Rydberg blockade on a 37-site patch of the triangular lattice, at detuning Δ = 1.5

37 atoms sit on a triangular grid of spacing 1 (dots are empty):
 .   .   .   .   1   .   .
   .   .   2   3   4   .
 .   5   6   7   8   9   .
  10  11  12  13  14  15
16  17  18  19  20  21  22
  23  24  25  26  27  28
 .  29  30  31  32  33   .
   .  34  35  36   .   .
 .   .  37   .   .   .   .
A radius of 1.3 blockades 88 pairs. No such pair may be doubly excited. In units of half the Rabi frequency, H = −Σ σˣᵢ − Δk on the allowed configurations, where k counts excited atoms and Δ = 1.5. Bound the lowest energy E₀.

Bounds, including those on Hψ/ψ, ⟨k⟩ and the cliques' levels, are rounded outwards (lower ones down, upper ones up). Widths come from the printed bounds.

Keeping the blockade only inside the cliques {1,3,4}, {2,6}, {5,10,11}, {7,12,13}, {8,9,14}, {15,21,22}, {16,17,23}, {18,19,25}, {20,26,27}, {24,29,30}, {28,33}, {31,32,36}, {34,35,37} enlarges the space, which can only lower the energy. Each clique is then a superatom whose drive grows as √size, with lowest level −(1.5 + √(2.25 + 4×3))/2 > −2.638 and −(1.5 + √(2.25 + 4×2))/2 > −2.351, so E₀ ≥ −11×2.638 − 2×2.351 = −33.72. Keeping it inside the larger parts {1…18} and {19…37}, with 1344 and 1825 states, certified diagonalization gives E₀ ≥ −14.932 − 15.180 = −30.112.

Off-diagonal elements are ≤ 0, so E₀ ≥ min Hψ/ψ for any ψ > 0 (Barta). The N(k) configurations with k excitations leave at most F(k) atoms free to be excited. Take ψ = 0.91ᵏ. Then Hψ/ψ (last column) is lowest for an excited set that leaves the most free:
k | N | F | −k/0.91 − 1.5k − 0.91F ≥
0 | 1 | 37 | −33.67
1 | 37 | 34 | −33.54
2 | 578 | 31 | −33.41
3 | 5001 | 28 | −33.28
4 | 26,450 | 25 | −33.15
5 | 89,170 | 22 | −33.02
6 | 194,275 | 19 | −32.89
7 | 272,336 | 16 | −32.76
8 | 241,076 | 13 | −32.63
9 | 130,632 | 10 | −32.5
10 | 41,574 | 7 | −32.36
11 | 7393 | 4 | −32.23
12 | 677 | 2 | −33.01
13 | 24 | 0 | −33.79
So this ψ gives E₀ ≥ −33.79. From above, ψ = 1.1ᵏ weights the rows by N×1.21ᵏ, mostly k = 4 (1.4%), k = 5 (5.6%), k = 6 (14.8%), k = 7 (25.1%), k = 8 (26.9%), k = 9 (17.6%), k = 10 (6.8%) and k = 11 (1.5%). The unrounded weights give ⟨k⟩ ≥ 7.580, so E₀ ≤ −(1.5 + 2/1.1)⟨k⟩ ≤ −25.15.

Now let ψ be any function of k. Barta gives E₀ ≥ −32.56 if every ratio r(k) = ψ(k+1)/ψ(k) has F(k)r(k) ≤ 32.56 − 1.5k − k/r(k−1). Rounding each down:
  r(0) = 32.56/37 → 0.88
  r(1) = (32.56 − 1.5 − 1/0.88)/34 → 0.8801
  r(2) = (32.56 − 3 − 2/0.8801)/31 → 0.8802
  r(3) = (32.56 − 4.5 − 3/0.8802)/28 → 0.8804
  r(4) = (32.56 − 6 − 4/0.8804)/25 → 0.8806
  r(5) = (32.56 − 7.5 − 5/0.8806)/22 → 0.881
  r(6) = (32.56 − 9 − 6/0.881)/19 → 0.8815
  r(7) = (32.56 − 10.5 − 7/0.8815)/16 → 0.8824
  r(8) = (32.56 − 12 − 8/0.8824)/13 → 0.8841
  r(9) = (32.56 − 13.5 − 9/0.8841)/10 → 0.888
  r(10) = (32.56 − 15 − 10/0.888)/7 → 0.8998
  r(11) = (32.56 − 16.5 − 11/0.8998)/4 → 0.9587
  r(12) = (32.56 − 18 − 12/0.9587)/2 → 1.0215
and finally 32.56 − 19.5 − 13/1.0215 ≈ 0.33 ≥ 0. This is a tridiagonal eigenproblem with squared off-diagonals (k+1)F(k) = 37, 68, 93, 112, 125, 132, 133, 128, 117, 100, 77, 48, 26. Rayleigh's upper bound replaces F(k) by its mean (k+1)N(k+1)/N(k), giving 37, 62.5, 77.9, 84.6, 84.3, 78.4, 68.7, 56.7, 43.9, 31.8, 21.5, 13.2, 5.99.

Barta's and Rayleigh's bounds, each optimized separately, with parameters counted after symmetry and widths relative to the 5.8 that driving provably gains below −19.5:
  ψ(k), from the two tridiagonal eigenvalues (13 parameters): [−32.56, −25.30], 125%
The larger parts do better from below, and narrow that to [−30.112, −25.30], 83%.

Elsewhere ψ(k) gives [−7.97, −7.27] at Δ = −4, [−21.37, −16.72] at Δ = 0, [−37.09, −29.73] at Δ = 2 and [−261.30, −260.30] at Δ = 20. For large Δ the ends approach −13Δ − 26/Δ and −13Δ − 5.99/Δ.